An electron in an orthorhombic nanocrystal with 14 facets

In nm, the crystal is cut out by z ≤ 3, x + z ≤ 4 and x + y + z ≤ 6, with their images under all sign changes. Bound the lowest eigenvalue λ of the continuum −∇² with hard walls, and the confinement energy 38.1λ/m meV for an effective mass of m = 0.25 electron masses.

Bounds are rounded outwards (lower ones down, upper ones up). Gaps, percentages and energies in meV come from the printed bounds.

facet | copies | corners | area | distance from (0, 0, 0) | copies×area/distance
z = 3 | 2 | (−1, −2, 3), (0, −3, 3), (1, −2, 3), (1, 2, 3), (0, 3, 3), (−1, 2, 3) | 10 | 3 | 20/3
x + z = 4 | 4 | (4, −2, 0), (4, 2, 0), (1, 2, 3), (1, −2, 3) | 12√2 | 2√2 | 24
x + y + z = 6 | 8 | (4, 2, 0), (0, 6, 0), (0, 3, 3), (1, 2, 3) | 15√3/2 | 2√3 | 30

The volume is 20 + 64 + 120 = 204, and a ball of that volume has a lower level (Faber–Krahn), so λ ≥ 0.7400. A trial state that is constant on scaled copies of the surface gives λ ≤ π²Σ(area/distance)/(3×volume) ≈ π²×60.667/(3×204.00), at most 0.9784.

The section at height z or −z has the area S = 64 − 24z + 2z² for 0 ≤ z ≤ 3. By Faber–Krahn in the plane it costs at least V = (2.4048255…)²π/S, so the lowest level of −f″ + Vf is a lower bound. With each slab's least V, integrate −f″ + Vf = 0.688f downwards from f(3) = 0:

down to z | largest S | V ≥ | −f′/f
2.8 | 12.48 | 1.45 | 5.05
2.6 | 15.12 | 1.20 | 2.57
2.4 | 17.92 | 1.01 | 1.74
2.2 | 20.88 | 0.870 | 1.32
2 | 24.00 | 0.757 | 1.06
1.8 | 27.28 | 0.665 | 0.868
1.6 | 30.72 | 0.591 | 0.723
1.4 | 34.32 | 0.529 | 0.603
1.2 | 38.08 | 0.477 | 0.501
1 | 42.00 | 0.432 | 0.408
0.8 | 46.08 | 0.394 | 0.323
0.6 | 50.32 | 0.361 | 0.241
0.4 | 54.72 | 0.332 | 0.162
0.2 | 59.28 | 0.306 | 0.082
0 | 64.00 | 0.283 | 0.0010

With no node and f still growing at the middle, λ ≥ 0.688. Among states even under x → −x, y → −y and z → −z, Liu's Crouzeix–Raviart bound (9682 faces) puts the first two levels above 0.791 and 1.87. Given the second, Lehmann–Goerisch turns each Ritz upper bound into a lower one, here with polynomials on 59 tetrahedra:

degree | functions | lower | upper | gap/upper | time
2 | 81 | 0.825 | 0.842 | 2.0% | 20 ms
3 | 269 | 0.83204 | 0.83268 | 0.077% | 40 ms
4 | 634 | 0.83228 | 0.83243 | 0.018% | 90 ms
6 | 2131 | 0.832351 | 0.832372 | 0.0025% | 0.5 s

With 0.832351 ≤ λ ≤ 0.832372, the energy is 126.850 to 126.854 meV, of which Faber–Krahn proves 89% and the slices 83%. The lowest level that is odd under x → −x lies in [1.79112, 1.79152], by the same method, so it is 146.11 to 146.18 meV higher. The lowest level that is odd under y → −y lies in [1.37333, 1.37360], by the same method, so it is 82.441 to 82.487 meV higher. The lowest level that is odd under z → −z lies in [1.90173, 1.90262], by the same method, so it is 162.97 to 163.11 meV higher.